Foreseeing from small pieces where a 2-RDM bound needs help: 8 electrons in 7 orbitals of azomethane with its N3–C4 bond stretched to 2.65 Å

Azomethane (C₂H₆N₂, SMILES C/N=N/C, with its heavy atoms numbered from the left), with its N3–C4 bond stretched from 1.43 to 2.65 Å. Bond lengths in Å: N2–N3 1.24. We keep 8 electrons in 7 localized RHF/6-31G orbitals, and freeze the other 24. Filled in the mean field: 1 = σ(N2–N3), 2 = σ(N3–C4), 3 = sp(N3), 4 = π(N2–N3). Empty: 5 = π*(N2–N3), 6 = σ*(N3–C4), 7 = σ*(N2–N3).

H = Σ h_pq E_pq + ½ Σ (pq|rs)(E_pq E_rs − δ_qr E_ps), where E_pq = a_p†a_q + b_p†b_q, and a and b annihilate up and down electrons. Our bounds are for this finite model, defined by these rounded integrals, with h_pq = h_qp, (pq|rs) = (qp|rs) = (rs|pq) and all others zero. Repulsion integrals under 12 were replaced by their mean field. All energies are in millihartree.
h11 = −4905, h22 = −3152, h33 = −4211, h44 = −3713, h55 = −3555, h66 = −2794, h77 = −3485, h12 = −47, h13 = −224, h17 = 388, h23 = −87, h26 = −998, h27 = 5, h36 = −48, h37 = 91, h45 = 467, h67 = −14
(11|11) = 861, (11|22) = 407, (11|33) = 499, (11|44) = 584, (11|55) = 596, (11|66) = 381, (11|77) = 772, (22|22) = 446, (22|33) = 456, (22|44) = 353, (22|55) = 370, (22|66) = 432, (22|77) = 405, (33|33) = 771, (33|44) = 464, (33|55) = 510, (33|66) = 413, (33|77) = 532, (44|44) = 518, (44|55) = 538, (44|66) = 331, (44|77) = 566, (55|55) = 580, (55|66) = 350, (55|77) = 601, (66|66) = 459, (66|77) = 384, (77|77) = 752
(12|12) = 23, (13|13) = 16, (14|14) = 61, (15|15) = 27, (16|16) = 16, (17|17) = 189, (23|23) = 56, (26|26) = 177, (27|27) = 17, (34|34) = 47, (35|35) = 65, (36|36) = 46, (37|37) = 46, (45|45) = 180, (47|47) = 28, (57|57) = 41, (67|67) = 19
(11|13) = 12, (11|26) = 172, (11|27) = −14, (11|37) = −70, (22|12) = 14, (22|13) = 12, (22|17) = −78, (22|23) = 27, (22|26) = 59, (22|36) = 24, (22|45) = −87, (33|17) = −132, (33|23) = −13, (33|26) = 200, (33|27) = 12, (33|37) = 62, (33|45) = −174, (33|67) = 16, (44|26) = 131, (44|37) = −34, (55|26) = 146, (55|37) = −28, (66|17) = −63, (66|23) = 19, (66|36) = 22, (66|45) = −68, (77|26) = 173, (77|37) = −47
(12|16) = 17, (12|23) = 20, (12|27) = −17, (12|36) = 18, (12|67) = −19, (13|17) = −28, (13|26) = 12, (13|37) = −16, (13|45) = −20, (14|34) = 22, (14|35) = −32, (14|57) = 45, (15|34) = −16, (15|35) = 13, (15|47) = 27, (16|23) = 16, (16|27) = −15, (16|36) = 15, (16|67) = −14, (17|26) = −60, (17|37) = −23, (17|45) = 142, (23|27) = −12, (23|36) = 50, (23|67) = −14, (26|45) = −58, (27|67) = 16, (34|35) = −54, (34|47) = −14, (34|57) = 14, (35|57) = −22, (36|67) = −13, (37|45) = −29

We want to raise a lower bound on the energy E of the lowest singlet. In a large molecule, trying every condition would be too slow. Can small pieces of it, as in the method of increments, tell us which to add? The variational 2-RDM (two-electron reduced density matrix) lower bound, or bootstrap, is a semidefinite program. Its unknowns are the one- and two-body moments (expectation values), and it minimizes ⟨H⟩ under conditions that the true state meets. The moments that it finds, the minimizer, need not be those of any state. They can be taken real, and averaged over spin rotations and the changes of orbitals' signs that leave H unchanged. We start with the sum rules ⟨N⟩ = 8, ⟨E_pq N⟩ = 8⟨E_pq⟩ and ⟨S²⟩ = 0, and with ⟨O†O⟩ ≥ 0 for every O that removes two electrons (the P condition), adds two (Q) or moves one (G). At each step we try several further conditions, and keep the cheapest that gains at least nine tenths as much as the best.

For orbital 1, say, α1 = a1†a1, β1 = b1†b1, α1′ = 1 − α1, n1 = E11, m1 = 2 − n1, S1 is its spin, and z1, s1 and d1 project on zero, single and double occupation. A configuration lists the number of electrons in each orbital. The upper bound comes from a trial state, here the lowest singlet eigenvector, at −18878.234. Its main configurations, with their weights rounded down, are 2222000 81.2%, 2022020 11.9%, 2220200 3.1%, 1221101 0.84%, 2122010 0.62%, 2020220 0.51%. Numbers are computed in floating point unless they are called proved. Proved bounds are rounded outwards. Unproved energies and gains can be off by 1 in their last digit, as we round them so that they add up. Working uses the printed numbers, an expectation value given without working uses the unrounded moments, and a 0 may be a small number rounded.

We group each empty orbital with the filled one with which it has the largest exchange integral (pq|pq), which gives {1,7}, {2,6}, {3} and {4,5}. A piece is a few of these groups, with the other orbitals frozen at their mean-field occupations. P, Q and G are exact for two electrons or two holes, so the error starts with pairs of groups. We compare them with the lowest singlet of each such piece that has two to four empty orbitals.
piece | filled orbitals | largest integral that excites both | gap
{1,2,6,7} | σ(N2–N3) and σ(N3–C4) | (17|26) = −60 | 1.502
{1,4,5,7} | σ(N2–N3) and π(N2–N3) | (17|45) = 142 | 1.796
{2,4,5,6} | σ(N3–C4) and π(N2–N3) | (26|45) = −58 | 1.447
If these errors simply added, the whole bound's would be 4.745.

Step 1. P, Q and G give −18887.802, which leaves a gap of 9.568. We show a few of the moments, rounded, in units of 10⁻⁴. We mostly pick ones that differ a lot from the trial state's, or that a test below depends on.
moment | meaning | trial state | minimizer
d7 | σ*(N2–N3) doubly occupied | 51 | 88
z1 | σ(N2–N3) empty | 42 | 71
m1n6 | holes in σ(N2–N3) times electrons in σ*(N3–C4) | 72 | 298
m3n6 | holes in sp(N3) times electrons in σ*(N3–C4) | 91 | 310
S1·S5 | spin correlation of σ(N2–N3) and π*(N2–N3) | 24 | 46
S5·S7 | spin correlation of π*(N2–N3) and σ*(N2–N3) | −42 | −52
E52E64 | electrons from σ(N3–C4) to π*(N2–N3) and from π(N2–N3) to σ*(N3–C4) | −322 | −1395
Against the trial state, the minimizer changes the terms of H that move no electrons by +12.78. Among the others, it saves most on moving two electrons from σ(N3–C4) and π(N2–N3) to π*(N2–N3) and σ*(N3–C4) (−5.27), then two electrons from σ(N2–N3) and π(N2–N3) to π*(N2–N3) and σ*(N2–N3) (−5.03), then a pair from σ(N2–N3) to σ*(N2–N3) (−3.59).

To find the numbered tests, we scan thousands of simple inequalities at the minimizer, and pick a few that it breaks, favouring short ones with a large estimated gain.

(1) The spin of σ*(N2–N3) can't pair fully with σ(N2–N3) and π*(N2–N3) at once. They have spin j ≤ 1, and its product with a spin ½ is at least −(j + 1)/2. So S7·(S1 + S5) ≥ −s7.
⟨s7 + S1·S7 + S5·S7⟩ = 89 + (−59) + (−52) = −22, which is impossible. The trial state gives 24.3.

(2) The spin of π*(N2–N3) can couple to σ(N2–N3) only while that holds one electron, and S1·S5 is −¾ in a singlet and ¼ in a triplet. So S1·S5 ≤ ¼ s1.
⟨¼ s1 − S1·S5⟩ = ¼(100) − 46 = −21, which is impossible. The trial state gives 6.2.

Erdahl's T1 condition is ⟨O†O + OO†⟩ ≥ 0 for any sum O of products of three annihilators. The three-body terms cancel. T2 is like T1, but for products of a creator followed by two annihilators. Braces limit O to some orbitals. Doublet or quartet limits O to that spin. We can ask that a few orbitals have a positive reduced density matrix, with only the electron numbers and spins that the other orbitals can complete. Its higher moments are new unknowns, shared with any other condition on those orbitals.
A condition's cost is its number of Lagrange multipliers: one for an equation or inequality, and r(r + 1)/2 for each spin block with r rows, which makes 3724 for P, Q and G. Its gain is the rise in the bound when we add it and solve again. Its gain in its piece is defined in the same way, for the piece made of its own orbitals, with the conditions kept so far that lie there.
condition | cost | gain in its piece | gain
T1 on {1,4,5,7} | 220 | 1.264 | 0.763
quartet T2 on {1,2,6,7} | 300 | 1.466 | 0.849
quartet T2 on {1,4,5,7} | 300 | 1.264 | 0.954
quartet T2 on {2,4,5,6} | 300 | 0.786 | 0.364
density matrix of {1,2,6,7} | 902 | 1.502 | 2.103
density matrix of {2,4,5,6} | 902 | 1.447 | 0.966
We keep the density matrix of {1,2,6,7}, and the gap falls to 7.465.

Step 2.
moment | meaning | trial state | minimizer
m2m4 | holes in σ(N3–C4) times holes in π(N2–N3) | 281 | 101
m3n6 | holes in sp(N3) times electrons in σ*(N3–C4) | 91 | 276
m4n5 | holes in π(N2–N3) times electrons in π*(N2–N3) | 1642 | 1812
E53² | a pair from sp(N3) to π*(N2–N3) | −797 | −1151
E52E64 | electrons from σ(N3–C4) to π*(N2–N3) and from π(N2–N3) to σ*(N3–C4) | −322 | −1019

The negative eigenvalues of the whole T1 matrix, over spin orbitals, add up to −1146 in those units, with most weight on products of the orbitals 157 (8%), 357 (7%), 455 (6%) and 266 (6%). Those of T2 add up to −6686, led by 4†36 (4%), 3†24 (3%), 4†45 (2%) and 5†45 (2%).

(3) This tests the amplitude for moving a pair from sp(N3) to π*(N2–N3) with the T1 operators u = a4a5b5, v = a3b3a4 and w = a4a6b6, writing (u,v) for ⟨u†v + vu†⟩.
(u,u) = ⟨α4α5β5 + α4′α5′β5′⟩ = ⟨α4′ − α4′α5 − α4′β5 + α5β5⟩ = 488 − 481 − 425 + 436 = 18
(v,v) = ⟨α3β3α4 + α3′β3′α4′⟩ = ⟨1 − α3′ − β3′ − α4′ + α3′β3′ + α3′α4′ + β3′α4′⟩ = 10000 − 91 − 91 − 488 + 58 + 24 + 26 = 9438
(w,w) = ⟨α4α6β6 + α4′α6′β6′⟩ = ⟨α4′ − α4′α6 − α4′β6 + α6β6⟩ = 488 − 57 − 43 + 1302 = 1690
(u,v) = ⟨a5†b5†b3a3⟩ = −576
(u,w) = ⟨a6†b6†b5a5⟩ = −114
(v,w) = ⟨a6†b6†b3a3⟩ = −305
For O = 16u + v + w, (O,O) = 256(18) + 9438 + 1690 + 32(−576) + 32(−114) + 2(−305) = −6954, which is impossible. The trial state gives 3302.

T2′ extends T2 by letting each of its two squares add its own single annihilators, on any of the same orbitals, to O.
condition | cost | gain in its piece | gain
T1 on {1,2,6,7} | 220 | 0.000 | 0.000
quartet T2 on {1,2,6,7} | 300 | 0.000 | 0.000
quartet T2 on {1,4,5,7} | 300 | 1.264 | 0.174
quartet T2 on {2,4,5,6} | 300 | 0.786 | 0.048
density matrix of {2,4,5,6} | 902 | 1.447 | 0.637
T1 on {1,2,4,5,6,7} | 2695 | 1.462 | 0.441
T2′ on {1,4,5,7} | 2928 | 1.786 | 0.646
The last addition has cut the gain of quartet T2 on {1,2,6,7} from 0.849 to 0.000. We keep the density matrix of {2,4,5,6}, and the gap falls to 6.828.

Step 3.
moment | meaning | trial state | minimizer
d7 | σ*(N2–N3) doubly occupied | 51 | 68
m3 | holes in sp(N3) | 104 | 178
m3n6 | holes in sp(N3) times electrons in σ*(N3–C4) | 91 | 241
S4·S7 | spin correlation of π(N2–N3) and σ*(N2–N3) | 25 | 40
E51E74 | electrons from σ(N2–N3) to π*(N2–N3) and from π(N2–N3) to σ*(N2–N3) | 214 | 117

(4) The spin of π(N2–N3) can couple to σ*(N2–N3) only while that holds one electron. So S4·S7 ≤ ¼ s7.
⟨¼ s7 − S4·S7⟩ = ¼(120) − 40 = −10, which is impossible. The trial state gives 6.7.

From here on, if no candidate gains much, we also try T2′ on one or two pieces of three groups, which we pick by an estimate on the whole molecule.
condition | cost | gain in its piece | gain
T1 on {1,2,6,7} | 220 | 0.000 | 0.000
quartet T2 on {1,4,5,7} | 300 | 1.264 | 0.132
T1 on {1,2,3,6,7} | 875 | 0.252 | 1.026
quartet T2 on {1,3,4,5,7} | 1275 | 1.790 | 0.966
T2′ on {1,4,5,7} | 2928 | 1.786 | 0.580
T2′ on {2,4,5,6} | 2928 | 0.000 | 0.000
We keep T1 on {1,2,3,6,7}, and the gap falls to 5.802.

Step 4.
moment | meaning | trial state | minimizer
m3 | holes in sp(N3) | 104 | 156
m1m3 | holes in σ(N2–N3) times holes in sp(N3) | 7 | 86
m1n7 | holes in σ(N2–N3) times electrons in σ*(N2–N3) | 286 | 340
S1·S5 | spin correlation of σ(N2–N3) and π*(N2–N3) | 24 | 40
E51E74 | electrons from σ(N2–N3) to π*(N2–N3) and from π(N2–N3) to σ*(N2–N3) | 214 | 117
Against the trial state, the minimizer changes the terms of H that move no electrons by +8.17. Among the others, it saves most on moving two electrons from σ(N2–N3) and π(N2–N3) to π*(N2–N3) and σ*(N2–N3) (−2.37), then a pair from σ(N2–N3) to σ*(N2–N3) (−2.24), then two electrons from σ(N3–C4) and π(N2–N3) to π*(N2–N3) and σ*(N3–C4) (−1.83).

The negative eigenvalues of T1 add up to −468, led by 157 (12%), 457 (9%), 357 (9%) and 147 (9%). Those of T2 add up to −3175, led by 4†45 (4%), 5†45 (4%), 3†14 (3%) and 4†15 (3%).

(5) This tests the spins and occupations of σ(N2–N3), π*(N2–N3) and σ*(N2–N3) with the T1 operators u = a1b5a7 and v = b1a5a7.
(u,u) = ⟨α1β5α7 + α1′β5′α7′⟩ = ⟨α1′ − α1′β5 − α1′α7 + β5α7⟩ = 114 − 57 − 106 + 60 = 11
(v,v) = ⟨β1α5α7 + β1′α5′α7′⟩ = ⟨β1′ − β1′α5 − β1′α7 + α5α7⟩ = 114 − 57 − 64 + 28 = 21
(u,v) = ⟨−a1†b5†b1a5⟩ = 27
For O = u − v, (O,O) = 11 + 21 − 2(27) = −22, which is impossible. The trial state gives 18.4.

condition | cost | gain in its piece | gain
density matrix of {1,4,5,7} | 902 | 1.796 | 0.839
quartet T2 on {1,3,4,5,7} | 1275 | 1.790 | 0.787
T2′ on {1,3,4,5,7} | 10455 | 2.597 | 2.165
T2′ on {1,2,4,5,6,7} | 30201 | 2.448 | 1.875
We keep T2′ on {1,3,4,5,7}, and the gap falls to 3.637.

Step 5.
moment | meaning | trial state | minimizer
m3 | holes in sp(N3) | 104 | 130
n5 | electrons in π*(N2–N3) | 929 | 975
S2·S5 | spin correlation of σ(N3–C4) and π*(N2–N3) | 3 | −7
E62E54 | electrons from σ(N3–C4) to σ*(N3–C4) and from π(N2–N3) to π*(N2–N3) | 941 | 1094
E71E54 | electrons from σ(N2–N3) to σ*(N2–N3) and from π(N2–N3) to π*(N2–N3) | −1828 | −1909

condition | cost | gain in its piece | gain
quartet T2 on {2,4,5,6} | 300 | 0.000 | 0.000
T1 on {2,3,4,5,6} | 875 | 0.469 | 0.014
T1 on {1,2,4,5,6,7} | 2695 | 1.116 | 0.007
T2′ on {1,2,6,7} | 2928 | 0.000 | 0.000
T2′ on {1,4,5,7} | 2928 | 1.786 | 0.000
T2′ on {1,2,3,6,7} | 10455 | 0.138 | 0.642
T2′ on {1,2,4,5,6,7} | 30201 | 2.448 | 0.595
We keep T2′ on {1,2,3,6,7}, and the gap falls to 2.995.

Step 6.
moment | meaning | trial state | minimizer
m3 | holes in sp(N3) | 104 | 126
n5 | electrons in π*(N2–N3) | 929 | 973
S5·S6 | spin correlation of π*(N2–N3) and σ*(N3–C4) | −4 | −14
E62E54 | electrons from σ(N3–C4) to σ*(N3–C4) and from π(N2–N3) to π*(N2–N3) | 941 | 1102
E71E54 | electrons from σ(N2–N3) to σ*(N2–N3) and from π(N2–N3) to π*(N2–N3) | −1828 | −1907

The negative eigenvalues of T1 add up to −100, led by 157 (12%), 455 (12%), 457 (10%) and 357 (7%). Those of T2 add up to −553, led by 4†45 (8%), 5†45 (6%), 4†15 (4%) and 2†26 (3%).

condition | cost | gain in its piece | gain
quartet T2 on {1,2,6,7} | 300 | 0.000 | 0.000
quartet T2 on {2,4,5,6} | 300 | 0.000 | 0.000
density matrix of {1,4,5,7} | 902 | 1.796 | 0.090
quartet T2 on {1,2,3,6,7} | 1275 | 0.000 | 0.000
quartet T2 on {1,2,4,5,6,7} | 4095 | 0.828 | 0.015
T2′ on {2,3,4,5,6} | 10455 | 0.568 | 0.005
T2′ on {1,2,4,5,6,7} | 30201 | 2.448 | 0.487
We keep T2′ on {1,2,4,5,6,7}, and the gap falls to 2.508.

At four of the six steps, a condition with the largest gain in its piece also gained most in the whole. These six additions cost 53790. Leaving out each addition in turn would lose 0.029, 0.019, 0.085, 0.603, 0.534 and 0.487. For comparison, P, Q and G would leave 4.496 with all of T1 at a cost of 6958, or 0.520 with all of T2′ at a cost of 74781.

For the conditions that we kept, the Lagrange multipliers write H as a constant plus terms with nonnegative expectation values (a sum-of-squares certificate, too long to print). Rounding them and the trial state, checking in exact arithmetic and rounding the result outwards proves −18880.743 ≤ E ≤ −18878.234.
Evaluating the certificate in the trial state shows where the remaining gap is, rounded so as to add up: 0.033 in P, 0.089 in Q, 0.823 in G, 0.048 in the density matrix of {1,2,6,7}, 0.051 in the density matrix of {2,4,5,6}, 0.038 in T1 on {1,2,3,6,7}, 0.459 in T2′ on {1,3,4,5,7}, 0.295 in T2′ on {1,2,3,6,7} and 0.672 in T2′ on {1,2,4,5,6,7}.